Temple and Schur bounds for Fe₃ as a sulfide-bridged linear trimer

All 3 sites are Fe³⁺ (s = 5/2). H = Σ J Sᵢ·Sⱼ over 3 bonds (model values, cm⁻¹):
J = 400 on 1–3
J = 250 on 2–3
J = 220 on 1–2
Bound E(S), the lowest energy of total spin S, and find the ground state's spin.

Bounds are rounded outwards (lower ones down, upper ones up), and the squared elements w and the terms of Schur's sum are rounded up. Errors and differences come from the printed numbers.

With S(…) summing spins, H is H₀ = 400 S₁·S₃ + 220 S(1,3)·S₂ plus V = 30 S₂·S₃. If S(1,3) has spin a, H₀ has Kambe's levels ε = 90 a(a+1) + 110 S(S+1) − 4462.5. Also 30 S₂·S₃ ≥ −30×(5/2)×(5/2 + 1) = −262.5.

By Weyl, a sector's nth level is at least its nth ε − 262.5; ρ is this bound for n = 2. Its first Kambe state has ⟨H⟩ = η ≥ E, where each bond of V adds J × projection factors × the dot product of the groups it joins. V's squared elements w to other states follow from 6j symbols, and only nonzero ones are listed. Temple gives E ≥ η − Σw/(ρ − η) if η < ρ. The Schur complement gives E ≥ L if L < ρ and Σ w/(ε − 262.5 − L) ≤ η − L.

S = 3/2, 4 multiplets: a = 1 at ε = −3870, 2 at −3510, 3 at −2970, 4 at −2250.
  η = −3870 + 30×(1/2)×(−7/2) = −3922.5, and ρ = −3772.5.
  To a = 2 at −3510: w = 30²×42/5 = 7560
  Temple: E ≥ −3922.5 − 7560/150 ≥ −3972.9.
  Schur: L = −3962.4 works, as 7560/189.9 ≤ 39.811 ≤ 39.9.

S = 1/2, 2 multiplets: a = 2 at ε = −3840, 3 at −3300.
  η = −3840 + 30×(1/2)×(−7) = −3945, and ρ = −3562.5.
  To a = 3 at −3300: w = 30²×27/16 < 1519
  Temple: E ≥ −3945 − 1519/382.5 ≥ −3949.0.
  Schur: L = −3949 works, as 1519/386.5 ≤ 3.94 ≤ 4.

Diagonalization certifies −3944.3927 ≤ E(3/2) ≤ −3944.3926. Errors from that upper end, relative to η − E ≈ −3922.5 + 3944.3926 = 21.8926, with Schur and Ritz keeping the lowest Kambe states exactly:
  Weyl: ≥ −4132.5 (859%)
  Temple: ≥ −3972.9 (130%)
  1 state: ≥ −3962.4 (82%), ≤ −3922.5 (100%)
  2 states: ≥ −3944.467 (0.34%), ≤ −3944.00 (1.8%)
  3 states: ≥ −3944.3927 (<0.01%), ≤ −3944.3918 (<0.01%)
With the true second level, about −3581.83, in place of ρ, Temple's formula would give −3922.5 − 7560/340.67 ≈ −3944.69, an error of 1.4%.

For other spins Weyl gives E(5/2) ≥ −3762.5 from a = 0, E(7/2) ≥ −2812.5 from a = 1, E(9/2) ≥ −1462.5 from a = 2, and no less for the rest. So S = 1/2 is lowest, by between −3944.3927 + 3945 = 0.6073 and −3944.3926 + 3949 = 4.6074 cm⁻¹.